Two-sided bounds on the ionization energies of F₂AlH

F₂AlH is planar (yz), with Al–H in that order along the twofold axis z. It has Al–F = 1.66 Å, Al–H = 1.56 Å and ∠FAlH = 121°. Ĥ is the Coulomb Hamiltonian of 10 electrons (22 more are frozen) in 9 orbitals: 7a₁² 2b₁² 1a₂² 5b₂² 8a₁² of Hartree–Fock (RHF) in cc-pVDZ, and the 4 virtual combinations closest to the STO-3G space. Its rounded integrals define a finite-basis problem, not the continuum one. Energies are in eV, with totals counted from E(RHF) = −441.521 Eh. The Fock levels are 7a₁ −17.57 (91% on F), 2b₁ −17.35 (93% on F), 1a₂ −16.97 (100% on F), 5b₂ −16.81 (100% on F), 8a₁ −13.77 (59% on H), 3b₁ 5.48 (92% on Al), 9a₁ 7.45 (66% on Al), 6b₂ 13.16 (83% on Al) and 10a₁ 14.74 (71% on Al). Percentages are uncertified weights of orbitals on sets of like atoms and, below, of vectors in excitations i → a of the RHF determinant (only the largest are listed).

ψ is the lowest of 1380 ¹A₁ states (in C₂v). Bound the vertical ionization energies I₁ ≤ I₂ ≤ …, counted within each symmetry, to ²A₁, ²B₂ and ²A₂ states of F₂AlH⁺ in the same orbitals, with trial spaces of up to n + 1 holes and n particles (1h, 2h1p, …) and sharp floors under higher levels. Bounds are rounded outwards. Widths are taken from the printed bounds; other table entries, intermediate steps and diagnostics use unrounded values.

As exceptions, the intervals for I + ε and comparisons between bounds come from the printed numbers. In the tables, the Ritz value θ₁ is an upper bound, and so is rounded up.

A converged Temple bound fixes ψ's energy at −0.4681. Counted from there, Ritz values θ_j are upper bounds on I_j. Let W be the Gram matrix of their residuals, with W₁₁ = σ₁². Let β_m be level m + 1, rounded down after an untimed diagonalization and proved by a Cholesky factorization, so that I_(m+1) ≥ β_m. If θ_m < β_m, the eigenvalues of the m×m matrix θ_j δ_jk − W_jk/√((β_m − θ_j)(β_m − θ_k)) are lower bounds on I₁ to I_m (Lehmann; Temple for m = 1).

²A₁ has 2224 states, beginning with 97% 8a₁ hole, 92% 7a₁ hole, 70% 7a₁ 8a₁ → 9a₁ and 89% 2b₁ 8a₁ → 3b₁, and β₁ = 16.52, β₂ = 25.13 and β₃ = 26.13. The bare 8a₁ hole has θ = 13.773 + 0.468, and 50% of its variance is from 2h1p terms; its largest part is 30% 8a₁² → 9a₁. At 2h1p, θ₁ = 13.836, θ₂ = 16.979, W₁₁ = 7.482, W₂₂ = 14.99 and |W₁₂| = 1.310. Temple gives I₁ ≥ 13.836 − 7.482/(16.52 − 13.836) ≈ 11.04. For m = 2 the diagonal is 13.836 − 7.482/11.294 = 13.17 and 16.979 − 14.99/8.151 = 15.14, and the coupling 1.310/√(11.294×8.151) = 0.137, so I₁ ≥ 13.16 and I₂ ≥ 15.14.
space | size | ms | θ₁ | σ₁ | I₁ ≥ (m = 1) | I₁ ≥ (m = 2) | I₁ ≥ (m = 3) | I₂ without β₁
1h | 2 | 10 | 14.25 | 3.65 | 8.40 | 12.16 | – | [13.36, 18.04]
2h1p | 28 | 15 | 13.84 | 2.74 | 11.04 | 13.16 | −378 | [15.14, 16.98]
3h2p | 204 | 18 | 13.672 | 0.773 | 13.461 | 13.619 | 13.623 | [16.41, 16.56]
4h3p | 734 | 61 | 13.6640 | 0.161 | 13.6548 | 13.6616 | 13.6618 | [16.516, 16.531]
5h4p | 1490 | 480 | 13.6637 | 0.0270 | 13.6634 | 13.6636 | 13.6636 | [16.5284, 16.5290]
At 3h2p, m = 3 is 4.3 times as tight as Temple. At 2h1p, m = 3 is 140 times looser than Temple.

²B₂ has 2200 states, beginning with 93% 5b₂ hole, 85% 5b₂ 8a₁ → 9a₁, 89% 1a₂ 8a₁ → 3b₁ and 85% 1a₂ 8a₁ → 3b₁, and β₁ = 24.64, β₂ = 25.74 and β₃ = 26.37. The bare 5b₂ hole has θ = 16.806 + 0.468, and 64% of its variance is from 2h1p terms; its largest part is 16% 7a₁ 1a₂ → 3b₁. At 2h1p, Temple gives I₁ ≥ 16.145 − 3.912²/(24.64 − 16.145) ≈ 14.34.
space | size | ms | θ₁ | σ₁ | I₁ ≥ (m = 1) | I₁ ≥ (m = 2) | I₁ ≥ (m = 3)
1h | 1 | 4 | 17.28 | 6.45 | 11.62 | – | –
2h1p | 26 | 13 | 16.15 | 3.91 | 14.34 | −121 | –
3h2p | 200 | 17 | 15.72 | 1.21 | 15.55 | 15.57 | 15.58
4h3p | 725 | 56 | 15.697 | 0.375 | 15.681 | 15.682 | 15.683
5h4p | 1475 | 420 | 15.6952 | 0.0669 | 15.6946 | 15.6946 | 15.6946
At 2h1p, m = 2 is 76 times looser than Temple.

²A₂ has 2196 states, beginning with 92% 1a₂ hole, 84% 1a₂ 8a₁ → 9a₁, 94% 5b₂ 8a₁ → 3b₁ and 89% 5b₂ 8a₁ → 3b₁, and β₁ = 24.62, β₂ = 25.43 and β₃ = 26.04. The bare 1a₂ hole has θ = 16.971 + 0.468, and 64% of its variance is from 2h1p terms; its largest part is 20% 2b₁ 1a₂ → 3b₁. At 2h1p, Temple gives I₁ ≥ 16.311 − 3.933²/(24.62 − 16.311) ≈ 14.44.
space | size | ms | θ₁ | σ₁ | I₁ ≥ (m = 1) | I₁ ≥ (m = 2) | I₁ ≥ (m = 3)
1h | 1 | 4 | 17.44 | 6.48 | 11.59 | – | –
2h1p | 25 | 14 | 16.32 | 3.93 | 14.44 | – | –
3h2p | 201 | 15 | 15.88 | 1.23 | 15.70 | 15.71 | 15.72
4h3p | 721 | 56 | 15.852 | 0.385 | 15.834 | 15.835 | 15.836
5h4p | 1475 | 390 | 15.8492 | 0.0679 | 15.8486 | 15.8486 | 15.8487

The best bounds, including those from β, compare with Koopmans' theorem (ε is the Fock level, as rounded) as follows, for the distinct tabulated levels enclosed to within 2 eV:
state | largest part | I | width/I | Koopmans' −ε | I + ε
1 ²A₁ | 97% 8a₁ hole | [13.6636, 13.6637] | 0.00073% | 13.77 | [−0.1064, −0.1063]
1 ²B₂ | 93% 5b₂ hole | [15.6946, 15.6952] | 0.0038% | 16.81 | [−1.1154, −1.1148]
1 ²A₂ | 92% 1a₂ hole | [15.8487, 15.8492] | 0.0032% | 16.97 | [−1.1213, −1.1208]
2 ²A₁ | 92% 7a₁ hole | [16.5284, 16.5290] | 0.0036% | 17.57 | [−1.0416, −1.0410]